A lower bound worked in full for 1,4-dioxin (C₄H₄O₂), (4e, 4o)

The model geometry is planar D2h, with these bond lengths in Å: C1–C2, C3–C4 1.32; C1–O2, C2–O1, C3–O1, C4–O2 1.39; C1–H1, C2–H2, C3–H3, C4–H4 1.08. Angles: C3–O1–C2 112°, H2–C2–O1 112°. H is the Coulomb Hamiltonian of 4 electrons in the 4 natural orbitals of a ¹Ag CASSCF/def2-SVP solution, with 20 inner orbitals (6 ag, 1 b₂g, 3 b₃g, 5 b₁u, 4 b₂u, 1 b₃u) kept full.

Orbitals (D2h labels; main atomic weights):
1 (b₁g): π(C–C); C 2p 100%
2 (b₃u): mixed π; C 2p 92%
3 (au): π*(C–C); C 2p 100%
4 (b₂g): π*(C–C, C–O); C 2p 88%, O 2p 11%

With E_pq = Σ_σ a†_pσ a_qσ, and leaving out the constant energy of the nuclei and inner orbitals, H = Σ h_pq E_pq + ½ Σ (pq|rs)(E_pq E_rs − δ_qr E_ps). The integrals below, rounded to whole millihartrees (mEh), define this finite model, whose lower bounds say nothing about the continuum. Those not related to them by permutation symmetry are zero.
h₁₁ = −1281, h₂₂ = −1222, h₃₃ = −989, h₄₄ = −887
(11|11) = 338, (22|22) = 329, (33|33) = 354, (44|44) = 350, (11|22) = 332, (11|33) = 340, (11|44) = 337, (22|33) = 333, (22|44) = 333, (33|44) = 351
(12|12) = 129, (13|13) = 81, (14|14) = 63, (23|23) = 58, (24|24) = 75, (34|34) = 145
(12|34) = 131, (13|24) = 77, (14|23) = 61

Enclose its lowest singlet energy E by a trial state and a certificate short enough to check.

Energy bounds are rounded outwards (lower ones down, upper ones up), and floors on eigenvalues and the certificate's constant are rounded down. Gaps come from the printed energies.

The determinant Φ with occupations |2200⟩ has E₀ = 2h₁₁ + 2h₂₂ + (11|11) + (22|22) + 4(11|22) − 2(12|12) = −3269. These orthogonal functions have its spin:
E₃₁E₄₂Φ, with squared norm 4 and coupling to Φ 4(13|24) − 2(14|23) = 186
E₃₂²Φ/2, with coupling to Φ (23|23) = 58, lies −2h₂₂ + 2h₃₃ − (22|22) + (33|33) − 4(11|22) + 4(11|33) + 2(12|12) − 2(13|13) = 619 above it
E₄₁²Φ/2, with coupling to Φ (14|14) = 63
E₃₁²Φ/2, with coupling to Φ (13|13) = 81
E₄₂²Φ/2, with coupling to Φ (24|24) = 75
On Φ and these, H − E₀ has the lower triangle [0; 186, 3498; 58, −384, 619; 63, −384, 0, 912; 81, 46, 129, 145, 746; 75, 46, 145, 129, 0, 843]. The coefficients 1, −0.07, −0.1, −0.08, −0.07, −0.05 give E ≤ −3269 − 34.6221/1.0434 ≤ −3302.18. Full CI, which is numerically exact, gives E ≤ −3324.918, so the correlation energy E₀ − E is 55.918 mEh.

On 4 electrons, H is a sum over pairs of K = (h + h′)/3 + v, where h and h′ act on the pair's two electrons and v is their repulsion. A singlet has on average 3 singlet and 3 triplet pairs. Each costs at least K's lowest eigenvalue for its spin (the D condition). The normalized pair 11 has 2×(−1281)/3 + 338 = −516.0, and 12 has (−1281 − 1222)/3 + 332 ± 129. Here are K's blocks, as rounded lower triangles, each with a floor on its eigenvalues that was proved by exact elimination.
Singlet 11, 22, 33, 44: [−516.0; 129.0, −485.7; 81.0, 58.0, −305.3; 63.0, 75.0, 145.0, −241.3] ≥ −632.8
Singlet 12, 34: [−373.3; 138.0, −129.3] ≥ −435.6
Singlet 13, 24: [−335.7; 192.0, −295.0] ≥ −508.5
Singlet 14, 23: [−322.7; 208.0, −346.0] ≥ −542.7
Triplet 12, 34: [−631.3; 16.0, −419.3] ≥ −632.6
Triplet 13, 24: [−497.7; 70.0, −445.0] ≥ −546.2
Triplet 14, 23: [−448.7; 54.0, −462.0] ≥ −509.8
So E ≥ −3×632.8 − 3×632.6 = −3796.2, a gap of 843% of the correlation energy.

Holes give the Q condition. The full shell has the Fock elements F₁₁ = −1281 + 338 + 2×332 − 129 + 2×340 − 81 + 2×337 − 63 = 802, F₂₂ = −1222 + 329 + 2×332 − 129 + 2×333 − 58 + 2×333 − 75 = 841, F₃₃ = −989 + 354 + 2×340 − 81 + 2×333 − 58 + 2×351 − 145 = 1129 and F₄₄ = −887 + 350 + 2×337 − 63 + 2×333 − 75 + 2×351 − 145 = 1222, and the energy tr(h + F) = −385. Its 4 holes have −F for h and the same repulsion, and form 3 singlet and 3 triplet pairs.
Singlet 11, 22, 33, 44: [−196.7; 129.0, −231.7; 81.0, 58.0, −398.7; 63.0, 75.0, 145.0, −464.7] ≥ −582.2
Singlet 12, 34: [−86.7; 138.0, −287.7] ≥ −358.0
Singlet 13, 24: [−222.7; 192.0, −279.7] ≥ −445.4
Singlet 14, 23: [−274.7; 208.0, −265.7] ≥ −478.3
Triplet 12, 34: [−344.7; 16.0, −577.7] ≥ −578.8
Triplet 13, 24: [−384.7; 70.0, −429.7] ≥ −480.8
Triplet 14, 23: [−400.7; 54.0, −381.7] ≥ −446.1
So E ≥ −385 − 3×582.2 − 3×578.8 = −3868.0, a gap of 971%.

Subtracting squares first does better. Let γ_pq = ⟨E_pq⟩ and Γ_pq,rs = Σ_στ ⟨a†_pσ a†_qτ a_sτ a_rσ⟩ = Γ_qp,sr = Γ_rs,pq in a real state, so that ⟨H⟩ = Σ h_pq γ_pq + ½ Σ (pr|qs) Γ_pq,rs. ‖B‖² is ⟨B†B⟩ summed over any spin components, P†_pq = a†_p↑a†_q↓ + a†_q↑a†_p↓ (one term if p = q), and σ_pq = a†_p σ a_q with Pauli's matrices.
s₁ = ‖E₃₄ + 0.99E₁₂ + 0.7E₂₁ + 0.7E₄₃‖² = 0.49γ₁₁ + 0.9801γ₂₂ + 0.49γ₃₃ + γ₄₄ + 1.4701Γ₁₂,₂₁ + 1.49Γ₃₄,₄₃ + 1.386Γ₁₁,₂₂ + 2.786Γ₁₃,₂₄ + 2.96Γ₁₄,₂₃ + 1.4Γ₃₃,₄₄
s₂ = ‖E₂₄ + 0.99E₁₃ + 0.23E₃₁ + 0.21E₄₂‖² = 0.0529γ₁₁ + 0.0441γ₂₂ + 0.9801γ₃₃ + γ₄₄ + 1.033Γ₁₃,₃₁ + 1.0441Γ₂₄,₄₂ + 0.4554Γ₁₁,₃₃ + 0.8758Γ₁₂,₃₄ + 2.0766Γ₁₄,₃₂ + 0.42Γ₂₂,₄₄
s₃ = ‖E₁₄ + 0.91E₂₃ + 0.18E₃₂ + 0.17E₄₁‖² = 0.0289γ₁₁ + 0.0324γ₂₂ + 0.8281γ₃₃ + γ₄₄ + 1.0289Γ₁₄,₄₁ + 0.8605Γ₂₃,₃₂ + 0.34Γ₁₁,₄₄ + 0.6694Γ₁₂,₄₃ + 1.8812Γ₁₃,₄₂ + 0.3276Γ₂₂,₃₃
s₄ = ‖σ₂₄ + 0.99σ₁₃ − 0.21σ₃₁ − 0.19σ₄₂‖² = 0.1323γ₁₁ + 0.1083γ₂₂ + 2.9403γ₃₃ + 3γ₄₄ − 2.0484Γ₁₃,₁₃ − 1.0242Γ₁₃,₃₁ − 2.0722Γ₂₄,₂₄ − 1.0361Γ₂₄,₄₂ + 1.2474Γ₁₁,₃₃ + 0.7962Γ₁₂,₃₄ + 1.5924Γ₁₂,₄₃ − 4.1196Γ₁₄,₂₃ − 2.0598Γ₁₄,₃₂ + 1.14Γ₂₂,₄₄
s₅ = ‖σ₁₄ + 0.85σ₂₃ − 0.19σ₃₂ − 0.18σ₄₁‖² = 0.0972γ₁₁ + 0.1083γ₂₂ + 2.1675γ₃₃ + 3γ₄₄ − 2.0648Γ₁₄,₁₄ − 1.0324Γ₁₄,₄₁ − 1.5172Γ₂₃,₂₃ − 0.7586Γ₂₃,₃₂ + 1.08Γ₁₁,₄₄ + 1.372Γ₁₂,₃₄ + 0.686Γ₁₂,₄₃ − 3.5368Γ₁₃,₂₄ − 1.7684Γ₁₃,₄₂ + 0.969Γ₂₂,₃₃
s₆ = ‖P†₂₂ + 0.39P†₁₁‖² = 1.1521 − 0.1521γ₁₁ − γ₂₂ + 0.07605Γ₁₁,₁₁ + 0.5Γ₂₂,₂₂ + 0.39Γ₁₁,₂₂
s₇ = ‖E₁₃ − E₂₄ + 0.04E₄₂ − 0.02E₃₁‖² = 0.0004γ₁₁ + 0.0016γ₂₂ + γ₃₃ + γ₄₄ + 1.0004Γ₁₃,₃₁ + 1.0016Γ₂₄,₄₂ − 0.04Γ₁₁,₃₃ + 0.12Γ₁₂,₃₄ − 2.0016Γ₁₄,₃₂ − 0.08Γ₂₂,₄₄

In ⟨H⟩ − 89.5s₁ − 124.7s₂ − 115s₃ − 15s₄ − 16s₅ − 9.1s₆ − 3.8s₇, these coefficients change:
constant: −1.1521×9.1 ≥ −10.49
γ₁₁: −1281 − 0.49×89.5 − 0.0529×124.7 − 0.0289×115 − 0.1323×15 − 0.0972×16 + 0.1521×9.1 − 0.0004×3.8 ≈ −1336.93
γ₂₂: −1222 − 0.9801×89.5 − 0.0441×124.7 − 0.0324×115 − 0.1083×15 − 0.1083×16 + 9.1 − 0.0016×3.8 ≈ −1313.21
γ₃₃: −989 − 0.49×89.5 − 0.9801×124.7 − 0.8281×115 − 2.9403×15 − 2.1675×16 − 3.8 ≈ −1332.89
γ₄₄: −887 − 89.5 − 124.7 − 115 − 3×15 − 3×16 − 3.8 = −1313
Γ₁₁,₁₁: 169 − 0.07605×9.1 ≈ 168.31
Γ₁₂,₂₁: 129 − 1.4701×89.5 ≈ −2.57
Γ₁₃,₁₃: 340 + 2.0484×15 ≈ 370.73
Γ₁₃,₃₁: 81 − 1.033×124.7 + 1.0242×15 − 1.0004×3.8 ≈ −36.25
Γ₁₄,₁₄: 337 + 2.0648×16 ≈ 370.04
Γ₁₄,₄₁: 63 − 1.0289×115 + 1.0324×16 ≈ −38.81
Γ₂₂,₂₂: 164.5 − 0.5×9.1 = 159.95
Γ₂₃,₂₃: 333 + 1.5172×16 ≈ 357.28
Γ₂₃,₃₂: 58 − 0.8605×115 + 0.7586×16 ≈ −28.82
Γ₂₄,₂₄: 333 + 2.0722×15 ≈ 364.08
Γ₂₄,₄₂: 75 − 1.0441×124.7 + 1.0361×15 − 1.0016×3.8 ≈ −43.46
Γ₃₄,₄₃: 145 − 1.49×89.5 ≈ 11.65
Γ₁₁,₂₂: 129 − 1.386×89.5 − 0.39×9.1 ≈ 1.4
Γ₁₁,₃₃: 81 − 0.4554×124.7 − 1.2474×15 + 0.04×3.8 ≈ 5.65
Γ₁₁,₄₄: 63 − 0.34×115 − 1.08×16 = 6.62
Γ₁₂,₃₄: 154 − 0.8758×124.7 − 0.7962×15 − 1.372×16 − 0.12×3.8 ≈ 10.44
Γ₁₂,₄₃: 122 − 0.6694×115 − 1.5924×15 − 0.686×16 ≈ 10.16
Γ₁₃,₂₄: 262 − 2.786×89.5 + 3.5368×16 ≈ 69.24
Γ₁₃,₄₂: 122 − 1.8812×115 + 1.7684×16 ≈ −66.04
Γ₁₄,₂₃: 262 − 2.96×89.5 + 4.1196×15 ≈ 58.87
Γ₁₄,₃₂: 154 − 2.0766×124.7 + 2.0598×15 + 2.0016×3.8 ≈ −66.45
Γ₂₂,₃₃: 58 − 0.3276×115 − 0.969×16 ≈ 4.82
Γ₂₂,₄₄: 75 − 0.42×124.7 − 1.14×15 + 0.08×3.8 = 5.83
Γ₃₃,₄₄: 145 − 1.4×89.5 = 19.7
Sharing each, unrounded, among its equal moments gives new integrals, and a new K.
Singlet 11, 22, 33, 44: [−554.67; 1.40, −555.57; 5.65, 4.82, −534.59; 6.62, 5.83, 19.70, −525.33] ≥ −556.80
Singlet 12, 34: [−553.95; 10.30, −519.32] ≥ −556.79
Singlet 13, 24: [−555.47; 1.60, −554.78] ≥ −556.77
Singlet 14, 23: [−552.08; −3.79, −553.58] ≥ −556.70
Triplet 12, 34: [−548.81; 0.14, −542.61] ≥ −548.82
Triplet 13, 24: [−482.96; 67.64, −467.86] ≥ −543.48
Triplet 14, 23: [−474.47; 62.66, −495.94] ≥ −548.78
So E ≥ −10.49 − 3×556.80 − 3×548.82 = −3327.35, a gap of 4.3%, and with the short trial state −3327.35 ≤ E ≤ −3302.18.

What each square buys, with the weights optimized afresh each time:
square | E ≥ with those up to it | E ≥ with all but it
s₁ | −3412.5 | −3669
s₂ | −3391.6 | −3371.5
s₃ | −3359.0 | −3337.6
s₄ | −3352.2 | −3347.9
s₅ | −3335.2 | −3344.1
s₆ | −3327.4 | −3334.8
s₇ | −3327.1 | −3327.4

A semidefinite program over all squares of aa, a†a† and a†a (DQG) certifies −3324.999 (a gap of 0.14%, in 0.04 s). Adding T1 and T2′, the sums of two squares of cubic operators whose three-electron terms cancel, gives −3324.919 (exact but for rounding).